Vibrational levels v = 0 to 3 of ¹¹B³²S⁺

The ³Π state of ¹¹B³²S⁺, not rotating and with electron spin ignored, is modelled in cm⁻¹ on the whole line by

H = −8.234 d²/dx² + V, V = 28090y² + 2100y³ − 3700y⁴ − 3100y⁵ + 3300y⁶, y = 1 − e⁻ˣ < 1.

Here x = 2(r − 1.716) for a bond length r in Å, and the reduced mass 8.1894 u gives the kinetic coefficient K = 8.234. V was fitted to CCSD(T)/def2-TZVPP energies from 1.49 to 2.10 Å (rms error 7 cm⁻¹ about its unrounded minimum) and made to keep a single well outside that range; the rounded numbers define H.

Enclose the eigenvalues E₀ < … < E₃. Could a single Morse curve have these 4 levels? All claims are about this model, not about experiment.

Bounds, including derived ones and any figure marked "at least", are rounded outwards (lower ones down, upper ones up). Unless stated otherwise, widths and differences come from the printed numbers.

A lower bound on E₃ from a trial function needs one on E₄ first. The Morse curve M = 26600(y + 0.0008)² − 1 lies under V, since V − M ≈ 0.983 − 42.56y + 1490y² + 2100y³ − 3700y⁴ − 3100y⁵ + 3300y⁶ is never negative for y ≤ 1 (Sturm's theorem). Its levels, 936.7497(v + ½) − 8.234(v + ½)² − 1, are lower bounds by the min–max principle: E₀ ≥ 465.3, E₁ ≥ 1385.5, E₂ ≥ 2289.4, E₃ ≥ 3176.7 and E₄ ≥ 4047.6.

As trial functions take φ_v = exp(−(57.64 − v)x − 58e⁻ˣ) L_v^(115.28 − 2v)(116e⁻ˣ), with L a Laguerre polynomial. They are the eigenfunctions of a Morse curve close to 27699(y + 0.00241)², and their mean energies ε and variances σ² are rational. Kato's inequalities, ε − σ²/(β − ε) ≤ E_v ≤ ε + σ²/(ε − α) for E_(v−1) ≤ α < ε < β ≤ E_(v+1), pass each level's best bound so far to its neighbour. Going down, the first step is 3256.5552 − 298.72/(4047.6 − 3256.5552) for E₃. Going up from E₀ ≤ 478.292, the first step is 1422.1595 + 130.08/943.8675 for E₁.

v | ε | σ² | lower | upper
0 | 478.2915 | 78.40 | 478.208 | 478.292
1 | 1422.1595 | 130.08 | 1422.019 | 1422.298
2 | 2348.2358 | 151.99 | 2348.068 | 2348.400
3 | 3256.5552 | 298.72 | 3256.177 | 3256.885

Lehmann's method uses all functions at once: if (H − λ)(H − 4047.6) is negative on a j-dimensional space, at least j levels lie between λ and 4047.6, and as at most 4 lie below that, E_(4−j) > λ. Take exp(−(54.64 + k)x − 58e⁻ˣ) for k = 0, …, N − 1, which span φ₀ to φ₃ at N = 4. With Ritz values from above, the widths, in parts per million of the fundamental (944.0 cm⁻¹), are as follows. The first row is the table above, and the others are taken before rounding. Only the first row's time includes optimizing the exponents.

functions | E₀ | E₁ | E₂ | E₃ | time
one each | 89 | 300 | 350 | 750 | 400 ms
N = 4 | 2.3 | 19 | 75 | 370 | 8 ms
N = 8 | <0.001 | <0.001 | 0.056 | 6.9 | 7 ms
N = 12 | <0.001 | <0.001 | <0.001 | <0.001 | 10 ms

Combining the same 4 functions divides the width by 39 for E₀, and by 2.0 for E₃. For v = 1, ε is provably below E_v (by 0.016), so the mean alone would have been a false upper bound. The best of these enclosures for ¹¹B³²S⁺, rounded outwards, are:

v | E_v | E_v − 2E_(v−1) + E_(v−2)
0 | [478.22538, 478.22539] | –
1 | [1422.17549, 1422.17550] | –
2 | [2348.21925, 2348.21926] | [−17.90637, −17.90633]
3 | [3256.43702, 3256.43703] | [−17.82601, −17.82597]

A Morse spectrum has equal second differences, so these levels are not one. Extrapolating it from the lowest three gives 3E₂ − 3E₁ + E₀ for v = 3. That lies in [3256.35663, 3256.35670], and is too low by at least 0.080 cm⁻¹.

Gaps and ratios use the printed bounds unless stated. Intermediate decimals and uncertified values are each rounded from full precision.